From DQG towards DQG+T1+T2, one inequality at a time: the p-xylylene radical cation (C₈H₈⁺), (7e, 8o)

The model geometry is planar D2h, with these bond lengths in Å: C1–C2, C5–C6 1.37; C2–C3, C2–C8, C4–C5, C5–C7 1.44; C3–C4, C7–C8 1.36; C1–H1, C1–H2, C6–H5, C6–H6 1.08; C3–H3, C4–H4, C7–H7, C8–H8 1.08. Angles: C4–C3–C2 121°, H3–C3–C2 118°, H1–C1–C2 121°. H is the Coulomb Hamiltonian of 7 electrons in the 8 natural orbitals of a ²B₃u CASSCF/6-31G solution, with 24 inner orbitals (8 ag, 4 b₃g, 7 b₁u, 5 b₂u) kept full. This finite model is defined by its integrals in double precision, and its lower bounds say nothing about the continuum.

Orbitals (D2h labels; main atomic weights):
1 (b₃u): π(C–C); C3/C4/C7/C8 2p 58%, C2/C5 2p 34%
2 (b₁g): π(C3–C4, C7–C8); C3/C4/C7/C8 2p 100%
3 (b₂g): π(C1–C2, C5–C6); C2/C5 2p 53%, C1/C6 2p 35%
4 (b₃u): nonbonding π; C1/C6 2p 68%, C3/C4/C7/C8 2p 24%
5 (b₂g): mixed π; C1/C6 2p 59%, C3/C4/C7/C8 2p 27%
6 (au): π*(C3–C4, C7–C8); C3/C4/C7/C8 2p 100%
7 (b₃u): π*(C–C); C2/C5 2p 58%, C1/C6 2p 24%
8 (b₂g): π*(C–C); C3/C4/C7/C8 2p 61%, C2/C5 2p 33%

The determinant Φ with occupations |22210000⟩ and unpaired spins up lies at −307.1926 hartree. E is H's lowest doublet eigenvalue, in millihartree (mEh) from there, and −E will be called the correlation energy. Starting from the DQG lower bound, how much does each short violated inequality of type T1 or T2 buy?

Energy bounds are rounded outwards (lower ones down, upper ones up). The gaps and percentages that follow come from the printed numbers.

⟨H⟩ is linear in the one- and two-electron density matrices (the moments), so its minimum under conditions that every state obeys is a lower bound, here certified in interval arithmetic. The minimizing moments are called the optimum. With annihilators a, occupations n = a†a and their total N, ⟨B†B⟩ ≥ 0 for any linear combination B of monomials aa (D), a†a† (Q) or a†a (G). For aaa (T1) or a†aa (T2), the three-electron terms cancel in ⟨B†B + BB†⟩ ≥ 0. With S_z = S = 1/2, the sum rules are ⟨X(N↑ − 4)⟩ = ⟨X(N↓ − 3)⟩ = ⟨XS₊⟩ = 0 for X = 1 or a†a.

Full CI (602 ²B₃u functions) gives a state Ψ with the leading weights |22210000⟩ 0.841, |22111000⟩ 0.045, |20210200⟩ 0.014, |22012000⟩ 0.013, |11211100⟩ 0.0097, |11210101⟩ 0.0079 and occupations 1.948, 1.911, 1.882, 0.991, 0.121, 0.078, 0.039, 0.031. Ψ proves E ≤ −104.634 and is numerically exact, so a lower bound's gap to that is its own slack. DQG gives E ≥ −127.4, a gap of 22% of the correlation energy, and DQG+T1+T2 gives E ≥ −105.916 (1.2%, in 16 s). Each step below finds a few monomials that expose a violation in the last optimum, imposes the condition on all their combinations (a small block of its matrix), and minimizes again. Progress is given as a share of the way from DQG to DQG+T1+T2. Moments are uncertified, and those of the DQG optimum include the occupations 1.935, 1.840, 1.868, 1.006, 0.148, 0.107, 0.056, 0.040.

Step 1. The optimum violates T1 on orbitals 1 [π(C–C)], 2 [π(C3–C4, C7–C8)] and 6 [π*(C3–C4, C7–C8)]. For B = a₆↑a₂↓a₁↓ (braces are anticommutators), {B†, B} = n₁↓n₂↓n₆↑ + (1−n₁↓)(1−n₂↓)(1−n₆↑) = 1 − n₁↓ − n₂↓ − n₆↑ + n₁↓n₂↓ + n₁↓n₆↑ + n₂↓n₆↑ has the mean 0.003 in Ψ, but −0.006 in that optimum. Then E ≥ −127.3, up by 0.1, and 0.5% of the way.

Step 2. The optimum violates T1 on orbitals 1 [π(C–C)], 2 [π(C3–C4, C7–C8)] and 6 [π*(C3–C4, C7–C8)]. Take B₁ = a₂↓a₂↑a₁↓ and B₂ = a₆↓a₆↑a₁↓.
rounded mean of | Ψ | after step 1
{B₁†, B₁} = n₁↓n₂↑n₂↓ + (1−n₁↓)(1−n₂↑)(1−n₂↓) = 1 − n₁↓ − n₂↑ − n₂↓ + n₁↓n₂↑ + n₁↓n₂↓ + n₂↑n₂↓ | 0.919 | 0.882
{B₂†, B₂} = n₁↓n₆↑n₆↓ + (1−n₁↓)(1−n₆↑)(1−n₆↓) | 0.032 | 0.012
{B₁†, B₂} = [n₁↓ + (1−n₁↓)]a†₂↑a†₂↓a₆↓a₆↑ = a†₂↑a†₂↓a₆↓a₆↑ | −0.123 | −0.124
In the last column the cross term's size exceeds the Cauchy–Schwarz limit √(0.882×0.012) = 0.103. For B = B₁ + 6B₂, ⟨B†B + BB†⟩ = 0.882 + 36×0.012 − 12×0.124 = −0.174, against 0.595 in Ψ. Then E ≥ −127.3, with no visible gain.

Step 3. The optimum violates T1 on orbitals 3 [π(C1–C2, C5–C6)], 4 [nonbonding π] and 5 [mixed π]. Take B₁ = a₄↑a₃↓a₃↑ and B₂ = a₅↑a₄↓a₃↑.
rounded mean of | Ψ | after step 2
{B₁†, B₁} = n₃↑n₃↓n₄↑ + (1−n₃↑)(1−n₃↓)(1−n₄↑) = 1 − n₃↑ − n₃↓ − n₄↑ + n₃↑n₃↓ + n₃↑n₄↑ + n₃↓n₄↑ | 0.8888 | 0.8884
{B₂†, B₂} = n₃↑n₄↓n₅↑ + (1−n₃↑)(1−n₄↓)(1−n₅↑) | 0.0424 | 0.0334
{B₁†, B₂} = [n₃↑ + (1−n₃↑)]a†₃↓a†₄↑a₅↑a₄↓ = a†₃↓a†₄↑a₅↑a₄↓ | −0.1674 | −0.1840
In the last column the cross term's size exceeds the Cauchy–Schwarz limit √(0.8884×0.0334) = 0.1723. For B = B₁ + 4B₂, ⟨B†B + BB†⟩ = 0.8884 + 16×0.0334 − 8×0.1840 = −0.0492, against 0.2280 in Ψ. Then E ≥ −127.3, with no visible gain.

Step 4. The optimum violates T1 on orbitals 1 [π(C–C)], 3 [π(C1–C2, C5–C6)], 4 [nonbonding π], 5 [mixed π] and 7, 8 [π*(C–C)]. Take B₁ = a₅↑a₄↑a₃↑, B₂ = a₈↑a₄↑a₃↑ and B₃ = a₇↑a₄↑a₁↑.
rounded mean of | Ψ | after step 3
{B₁†, B₁} = n₃↑n₄↑n₅↑ + (1−n₃↑)(1−n₄↑)(1−n₅↑) = 1 − n₃↑ − n₄↑ − n₅↑ + n₃↑n₄↑ + n₃↑n₅↑ + n₄↑n₅↑ | 0.014 | 0.012
{B₂†, B₂} = n₃↑n₄↑n₈↑ + (1−n₃↑)(1−n₄↑)(1−n₈↑) | 0.010 | 0.009
{B₃†, B₃} = n₁↑n₄↑n₇↑ + (1−n₁↑)(1−n₄↑)(1−n₇↑) | 0.010 | 0.004
{B₁†, B₂} = [n₃↑n₄↑ − (1−n₃↑)(1−n₄↑)]a†₅↑a₈↑ = −(1 − n₃↑ − n₄↑)a†₅↑a₈↑ | 0.007 | 0.010
{B₁†, B₃} = [n₄↑ + (1−n₄↑)]a†₃↑a†₅↑a₇↑a₁↑ = a†₃↑a†₅↑a₇↑a₁↑ | 0.004 | 0.006
{B₂†, B₃} = [n₄↑ + (1−n₄↑)]a†₃↑a†₈↑a₇↑a₁↑ = a†₃↑a†₈↑a₇↑a₁↑ | −0.003 | −0.006
For B = B₁ − B₂ − B₃, the last column gives ⟨B†B + BB†⟩ = 0.012 + 0.009 + 0.004 − 2×0.010 − 2×0.006 − 2×0.006 = −0.019, against 0.006 in Ψ. Then E ≥ −127.2, up by 0.1, and 0.9% of the way.

Step 5. The optimum violates T1 on orbitals 1 [π(C–C)], 2 [π(C3–C4, C7–C8)], 4 [nonbonding π] and 7 [π*(C–C)]. Take B₁ = a₇↑a₄↑a₂↑ and B₂ = a₇↑a₂↑a₁↑.
rounded mean of | Ψ | after step 4
{B₁†, B₁} = n₂↑n₄↑n₇↑ + (1−n₂↑)(1−n₄↑)(1−n₇↑) = 1 − n₂↑ − n₄↑ − n₇↑ + n₂↑n₄↑ + n₂↑n₇↑ + n₄↑n₇↑ | 0.012 | 0.010
{B₂†, B₂} = n₁↑n₂↑n₇↑ + (1−n₁↑)(1−n₂↑)(1−n₇↑) | 0.014 | −0.001
{B₁†, B₂} = −[n₂↑n₇↑ − (1−n₂↑)(1−n₇↑)]a†₄↑a₁↑ = (1 − n₂↑ − n₇↑)a†₄↑a₁↑ | 0.001 | 0.007
The last column's −0.001 for B₂ is already impossible, and the cross term makes it worse. For B = B₁ − 2B₂, ⟨B†B + BB†⟩ = 0.010 − 4×0.001 − 4×0.007 = −0.022, against 0.064 in Ψ. Then E ≥ −127.2, with no visible gain.

Step 6. The optimum violates T1 on orbitals 1 [π(C–C)], 2 [π(C3–C4, C7–C8)] and 6 [π*(C3–C4, C7–C8)]. For B = a₆↓a₂↓a₁↓, {B†, B} = n₁↓n₂↓n₆↓ + (1−n₁↓)(1−n₂↓)(1−n₆↓) = 1 − n₁↓ − n₂↓ − n₆↓ + n₁↓n₂↓ + n₁↓n₆↓ + n₂↓n₆↓ has the mean 0.002 in Ψ, but −0.003 in that optimum. Then E ≥ −127.2, with no visible gain.

Step 7. The optimum violates T1 on orbitals 3 [π(C1–C2, C5–C6)], 4 [nonbonding π], 5 [mixed π] and 7 [π*(C–C)]. Take B₁ = a₇↑a₅↑a₄↓ and B₂ = a₇↑a₄↑a₃↓.
rounded mean of | Ψ | after step 6
{B₁†, B₁} = n₄↓n₅↑n₇↑ + (1−n₄↓)(1−n₅↑)(1−n₇↑) = 1 − n₄↓ − n₅↑ − n₇↑ + n₄↓n₅↑ + n₄↓n₇↑ + n₅↑n₇↑ | 0.8941 | 0.8727
{B₂†, B₂} = n₃↓n₄↑n₇↑ + (1−n₃↓)(1−n₄↑)(1−n₇↑) | 0.0409 | 0.0354
{B₁†, B₂} = [n₇↑ + (1−n₇↑)]a†₄↓a†₅↑a₄↑a₃↓ = a†₄↓a†₅↑a₄↑a₃↓ | −0.1674 | −0.1841
In the last column the cross term's size exceeds the Cauchy–Schwarz limit √(0.8727×0.0354) = 0.1758. For B = B₁ + 4B₂, ⟨B†B + BB†⟩ = 0.8727 + 16×0.0354 − 8×0.1841 = −0.0337, against 0.2093 in Ψ. Then E ≥ −127.2, with no visible gain.

Step 8. The optimum violates T1 on orbitals 2 [π(C3–C4, C7–C8)], 3 [π(C1–C2, C5–C6)], 4 [nonbonding π], 5 [mixed π] and 6 [π*(C3–C4, C7–C8)]. Take B₁ = a₄↑a₃↑a₂↓, B₂ = a₅↑a₄↑a₂↓ and B₃ = a₆↑a₄↓a₄↑.
rounded mean of | Ψ | after step 7
{B₁†, B₁} = n₂↓n₃↑n₄↑ + (1−n₂↓)(1−n₃↑)(1−n₄↑) = 1 − n₂↓ − n₃↑ − n₄↑ + n₂↓n₃↑ + n₂↓n₄↑ + n₃↑n₄↑ | 0.870 | 0.861
{B₂†, B₂} = n₂↓n₄↑n₅↑ + (1−n₂↓)(1−n₄↑)(1−n₅↑) | 0.033 | 0.033
{B₃†, B₃} = n₄↑n₄↓n₆↑ + (1−n₄↑)(1−n₄↓)(1−n₆↑) | 0.016 | 0.013
{B₁†, B₂} = −[n₂↓n₄↑ − (1−n₂↓)(1−n₄↑)]a†₃↑a₅↑ = (1 − n₂↓ − n₄↑)a†₃↑a₅↑ | −0.093 | −0.099
{B₁†, B₃} = [n₄↑ + (1−n₄↑)]a†₂↓a†₃↑a₆↑a₄↓ = a†₂↓a†₃↑a₆↑a₄↓ | 0.048 | 0.096
{B₂†, B₃} = −[n₄↑ + (1−n₄↑)]a†₂↓a†₅↑a₆↑a₄↓ = −a†₂↓a†₅↑a₆↑a₄↓ | −0.005 | 0.003
For B = B₁ + 3B₂ − 5B₃, the last column gives ⟨B†B + BB†⟩ = 0.861 + 9×0.033 + 25×0.013 − 6×0.099 − 10×0.096 − 30×0.003 = −0.161, against 0.679 in Ψ. Then E ≥ −127.1, up by 0.1, and 1.4% of the way.

Some later steps, taken in the same way:
step | type | the block's lowest eigenvalue | E ≥ | of the way | gap over −E
10 | T1 | −0.0021 | −127.1 | 1.4% | 21%
15 | T1 | −0.0030 | −127.0 | 1.9% | 21%
20 | T1 | −0.0049 | −126.9 | 2.3% | 21%
30 | T1 | −0.0032 | −126.8 | 2.8% | 21%
40 | T1 | −0.0011 | −126.7 | 3.3% | 21%

At step 10, withdrawing the block of step 1, 2, 3, 4, 5, 6, 7 or 8 would cost under 0.1, under 0.1, under 0.1, 0.1, under 0.1, under 0.1, under 0.1 or under 0.1 mEh. After step 40, the whole matrices still have an eigenvalue of −0.019 in T1 and −0.033 in T2.